He⁺ in a spherical cavity with a Robin wall: local-energy bounds

In atomic units, H = −½∇² − 2/r acts in the 3D continuum region r < 0.5, with ∂ψ/∂r = −ψ at r = 0.5. Bound E, the lowest level with ℓ = 0, from both sides. Levels are counted within that sector.

Bounds are rounded outwards (lower ones down, upper ones up). Gaps come from the printed numbers.

Put r = ½x and write the radial function as f(x). On 0 < x < 1,
  Hf = [−2x f″ − 4f′ − 4f]/x.
The boundary condition is f′(1) = −½f(1). If f > 0 inside, E lies between the extremes of the local energy e = Hf/f (Barta). For e to stay finite, f needs f′(0) = −f(0) (the cusp).

For f = a₀ + a₁x + a₂x² that means a₀ + a₁ = 0 and a₀ + 3a₁ + 5a₂ = 0, so f = 5 − 5x + 2x². Then e = (−4 − 8x)/(5 − 5x + 2x²), which is least at x = 1 and greatest at x = 0, so −6 ≤ E ≤ −0.8.

Degree 4 allows:
  f = 22 − 22x + 14x² − 5x³ + x⁴,
  f′ = −22 + 28x − 15x² + 4x³,
  f″ = 28 − 30x + 12x²,
  x·Hf = −80x + 64x² − 20x³ − 4x⁴,
  e = (−80 + 64x − 20x² − 4x³)/(22 − 22x + 14x² − 5x³ + x⁴).
Expand both polynomials in x^j(1 − x)^(4 − j):
j | numerator | denominator | ratio
0 | −80 | 22 | −3.636
1 | −256 | 66 | −3.879
2 | −308 | 80 | −3.850
3 | −172 | 45 | −3.822
4 | −40 | 10 | −4.000
The denominators are positive, so f has no other zero and e is a weighted mean of the ratios. Rows 4 and 0 prove −4.000 ≤ E ≤ −3.636.

Degree 7 does better:
  f = 5861 − 5861x + 3849x² − 1589x³ + 531x⁴ − 135x⁵ + 27x⁶ − 3x⁷,
  f′ = −5861 + 7698x − 4767x² + 2124x³ − 675x⁴ + 162x⁵ − 21x⁶,
  f″ = 7698 − 9534x + 6372x² − 2700x³ + 810x⁴ − 126x⁵,
  x·Hf = −22744x + 22740x² − 14884x³ + 5976x⁴ − 1728x⁵ + 228x⁶ + 12x⁷,
  e = (−22744 + 22740x − 14884x² + 5976x³ − 1728x⁴ + 228x⁵ + 12x⁶)/(5861 − 5861x + 3849x² − 1589x³ + 531x⁴ − 135x⁵ + 27x⁶ − 3x⁷).
Expand both polynomials in x^j(1 − x)^(7 − j):
j | numerator | denominator | ratio
0 | −22744 | 5861 | −3.880566
1 | −136468 | 35166 | −3.880680
2 | −356068 | 91764 | −3.880258
3 | −523384 | 134876 | −3.880483
4 | −467904 | 120580 | −3.880445
5 | −254464 | 65580 | −3.880207
6 | −78000 | 20100 | −3.880597
7 | −10400 | 2680 | −3.880597
Rows 1 and 5, rounded outwards, prove −3.880681 ≤ E ≤ −3.880207. Subdivision sharpens that to −3.880598 ≤ E ≤ −3.880404, with e least at x = 1.

The next level in the sector is Δ ≈ 34.6 higher. Polynomials fitted to flatten e about a numerical solution's energy, checked exactly, give:
degree | lower | upper | gap/Δ | seconds
4 | −3.921 | −3.840 | 0.0023 | 0.007
6 | −3.88066 | −3.88028 | 1.1e-5 | 0.009
8 | −3.88047204 | −3.88047112 | 2.7e-8 | 0.02

At E ≈ −3.880 the eigenfunction's series begins 1 − x + 0.657x² − 0.271x³ + 0.0908x⁴ − 0.0236x⁵, and f/5861 begins 1 − x + 0.657x² − 0.271x³ + 0.0906x⁴ − 0.0230x⁵. The printed f of degree 7 has ⟨r⟩ ≈ 0.3446, against 0.3446 for the eigenfunction (both uncertified). Its bounds are 5.6e-6 Δ apart, while its mean energy agrees with E to 1e-8 Δ.

Local-energy bounds on the same level as the outer wall moves:
outer wall's r | lower | upper
0.35 | −5.140 | −5.139
0.45 | −4.205 | −4.204
0.5 | −3.881 | −3.880
0.65 | −3.219 | −3.218
Enlarging the cavity from 0.35 to 0.45 raises the level, which couldn't happen with ψ = 0 on that wall.